A ±J spin glass on the square lattice, repeating every 16 sites

The infinite square lattice consists of the integer points (x, y), with metric R² = x² + y². Spins σ = ±1 have H = −Σ J σσ′, with bonds on the pairs at R² = 1. The couplings have periods (4,0) and (0,4). Counting x from 0 along each row, the rows y = 0 to 3 of a cell are abcd, efgh, ijkl, mnop. Two letters name a bond, which may cross into the next cell. Unless listed, J = 1.

Sample 1: J = −1 on bn, cd, cg, co, lp, mp.
Sample 2: J = −1 on ab, co, dh, ef, ei, il, im, jn, lp, mp.
Sample 3: J = −1 on am, bn, co, dp, ef, jk, mn.
Sample 4: J = −1 on ad, bc, bf, ei, fg, fj, hl, ij, il, jn, kl, lp.

Bound each sample's ground-state energy per cell, E₀, over all configurations of the infinite lattice.

Per cell, E = −S + 2W, where S is the sum of the strengths |J|, and W is that sum over the broken (positive) terms. A loop with a negative product of J is frustrated: it must break a bond. If such loops are weighted so that those through each term add to at most its strength, their total weight is at most W. Those tried here repeat no letter, and loops must close in the infinite lattice.

Sample 1 has S = 32. Its shortest candidates have 4 terms (abnm, adpm, bcgf, klpo), and the best weights give W ≥ 3. Breaking am, bc, kl in every cell would pay for these, but gives bfgcon no break. Allowing up to 6, 8 terms (18, 78 candidates) gives 11/3, 4.
The certificate puts weight 1 on adpm, klpo, abcgkjie, bfghdcon. So E₀ ≥ −32 + 2·4 = −24.
Setting σ = +1 only on c breaks bc, bn, lp, mp, so W = 4 and E₀ = −24. The shortest loops proved 75% of W. A ground state can break terms with spare strength only at zero density, and here these are ef, eh, fj, hl, il, im, jn, mn.

Sample 2 has S = 32. Its shortest candidates have 4 terms (abnm, adhe, adpm, bcon, cdhg, cdpo, jkon, klpo), and the best weights give W ≥ 4.
The certificate puts weight 1 on adpm, bcon, cdhg, klpo. So E₀ ≥ −32 + 2·4 = −24.
Setting σ = +1 only on a, d, e, m, n, o, p, and reversing all spins with each step of (4,0), breaks ad, bn, cd, ko, so W = 4 and E₀ = −24. Strength is spare on ab, ae, bf, ef, eh, ei, fg, fj, gk, hl, ij, il, im, jk, jn, mn.

Sample 3 has S = 32. Its shortest candidates have 4 terms (abfe, abnm, efji, fgkj, ijnm, jkon), and the best weights give W ≥ 3.
The certificate puts weight 1 on abnm, efji, jkon. So E₀ ≥ −32 + 2·3 = −26.
Setting σ = +1 on the whole cell, and reversing all spins with each step of (0,4), breaks ef, jk, mn, so W = 3 and E₀ = −26. Strength is spare on ad, ae, bc, bf, cd, cg, co, dh, dp, eh, fg, gh, gk, hl, il, im, kl, lp, mp, op.

Sample 4 has S = 32. Its shortest candidates have 4 terms (abfe, adhe, adpm, bcgf, bcon, efji, ehli, jkon), and the best weights give W ≥ 4.
The certificate puts weight 1 on abfe, adpm, ehli, jkon. So E₀ ≥ −32 + 2·4 = −24.
Setting σ = −1 only on c, d, g, h, j, k, o, p, and reversing all spins with each step of (4,0), breaks ad, bf, ei, no, so W = 4 and E₀ = −24. Strength is spare on bc, bn, cd, cg, co, dh, fg, fj, gh, gk, ij, im, kl, lp, mn, op.

All this took 0.2 s, with the cell's loops already listed.